Two electrons in H₅³⁺, with neighbouring nuclei 0.4 bohr apart

Nuclei of charges 1, 1, 1, 1 and 1 are fixed at the apex and then round the base of a square pyramid with all edges 0.4 bohr. In atomic units and in the continuum, an electron has h = −∇²/2 − Σ Zₖ/rₖ. Bound the lowest level E of H = h₁ + h₂ + 1/r₁₂.

Final and intermediate bounds are rounded outwards (lower ones down, upper ones up). Gaps come from the printed bounds.

1. The united atom. Sharing the kinetic energy and the repulsion as 1/5, 1/5, 1/5, 1/5, 1/5 makes H an average of ions of charge 5. Their bare ground state has ⟨r₁₂⟩ = 7/16, so Bazley's projection gives E ≥ −25 + min(16/7, 75/8) = −159/7 ≥ −22.72.

2. The two lowest levels e₁ and e₂ of h. With K = (κ² − ∇²)/2, each 1/rₖ is K/κ on e^(−κrₖ) and at most K/(2κ) on its K-orthogonal complement (Coulomb Sturmians). In K's inner product their normalized overlap is S = (1 + κd)e^(−κd) at distance d. So h's nth level is at least −κ²/2 if Σ Zₖ + λₙ ≤ 2κ, where λₙ is the nth largest eigenvalue of SₖₗZₗ.
At κ = 3.99, S is at most 0.5263 (d = 0.4) and 0.3409 (d = 0.4√2), and λ₁ is at most the largest row sum with the weights 1, 0.93, 0.93, 0.93, 0.93:
nucleus 1: 1 + 3.72·0.5263 ≤ 2.958
nuclei 2, 3, 4 and 5: 1 + (2.86·0.5263 + 0.93·0.3409)/0.93 ≤ 2.960
As 5 + 2.960 ≤ 2·3.99, e₁ ≥ −3.99²/2 ≥ −7.97.
At κ = 2.73, S, rounded up by less than 0.001, is 0.702 and 0.544, and by interlacing λ₂ is at most the largest absolute row sum after subtracting 0.701 from every S:
nucleus 1: 0.299 + 4·0.001 = 0.303
nuclei 2, 3, 4 and 5: 0.299 + 3·0.001 + 0.158 = 0.46
As 5 + 0.46 ≤ 2·2.73, e₂ ≥ −3.73. Without repulsion, E ≥ −2·7.97 = −15.94.

3. Projecting on the unknown orbital. With Δ = e₂ − e₁, the dipole sum rule limits each coordinate's variance in h's ground state to 1/(2Δ), so ⟨r₁₂⟩ ≤ √(3/Δ) for two electrons in it. Bazley's bound 2e₁ + min(√(Δ/3), Δ) rises with both levels, so their lower bounds may stand in.
E ≥ −2·7.97 + min(√(4.24/3), 4.24) ≥ −14.76.

4. A trial state. Put both electrons in (1 + s)e^(−s) at the centre of charge, with s = 4.1r. Its kinetic energy is (3/14)·4.1², its self-repulsion is (5373/12544)·4.1, and its potential is 4.1·v(s), with v = 1/s − (1/s + 19/14 + 5s/7 + s²/7)e^(−2s).
Charge 1 at distance 0.4√0.32: s ≤ 0.92773 and v ≥ 0.57424.
Charge 4 at distance 0.4√0.52: s ≤ 1.1827 and v ≥ 0.54056.
So E ≤ (3/7)·4.1² − 8.2·(0.57424 + 4·0.54056) + (5373/12544)·4.1 ≤ −13.47.

Result: −14.76 ≤ E ≤ −13.47. Relative to the trial state's total binding, 13.47, the gaps are 68.7% (united atom), 18.3% (no repulsion) and 9.6% (sum rule). A Gaussian basis gives e₁ ≈ −7.72 and e₂ ≈ −3.13 (uncertified), with which step 3 would give −14.20. Every triplet lies above −7.97 − 3.73 = −11.7, so at least 1.77 above E.

Second case. Nuclei of charges 1, 1, 1, 1 and 1 are fixed at the apex and then round the base of a square pyramid with all edges 0.6 bohr.

1. The united atom. As in the last case.

2. The two lowest levels e₁ and e₂ of h.
At κ = 3.65, S is at most 0.3571 (d = 0.6) and 0.1852 (d = 0.6√2), and λ₁ is at most the largest row sum with the weights 1, 0.91, 0.91, 0.91, 0.91:
nucleus 1: 1 + 3.64·0.3571 ≤ 2.300
nuclei 2, 3, 4 and 5: 1 + (2.82·0.3571 + 0.91·0.1852)/0.91 ≤ 2.292
As 5 + 2.300 ≤ 2·3.65, e₁ ≥ −3.65²/2 ≥ −6.67.
At κ = 2.85, S, rounded up by less than 0.001, is 0.491 and 0.305, and by interlacing λ₂ is at most the largest absolute row sum after subtracting 0.490 from every S:
nucleus 1: 0.51 + 4·0.001 = 0.514
nuclei 2, 3, 4 and 5: 0.51 + 3·0.001 + 0.186 = 0.699
As 5 + 0.699 ≤ 2·2.85, e₂ ≥ −4.07. Without repulsion, E ≥ −2·6.67 = −13.34.

3. Projecting on the unknown orbital.
E ≥ −2·6.67 + min(√(2.6/3), 2.6) ≥ −12.41.

4. A trial state. Put both electrons in (1 + s)e^(−s) at the centre of charge, with s = 3.3r. Its kinetic energy is (3/14)·3.3², its self-repulsion is (5373/12544)·3.3, and its potential is 3.3·v(s), with v = 1/s − (1/s + 19/14 + 5s/7 + s²/7)e^(−2s).
Charge 1 at distance 0.6√0.32: s ≤ 1.1201 and v ≥ 0.54906.
Charge 4 at distance 0.6√0.52: s ≤ 1.4278 and v ≥ 0.50661.
So E ≤ (3/7)·3.3² − 6.6·(0.54906 + 4·0.50661) + (5373/12544)·3.3 ≤ −10.91.

Result: −12.41 ≤ E ≤ −10.91. Relative to the trial state's total binding, 10.91, the gaps are 108% (united atom), 22.3% (no repulsion) and 13.7% (sum rule). A Gaussian basis gives e₁ ≈ −6.29 and e₂ ≈ −3.04 (uncertified), with which step 3 would give −11.54. Every triplet lies above −6.67 − 4.07 = −10.74, so at least 0.17 above E.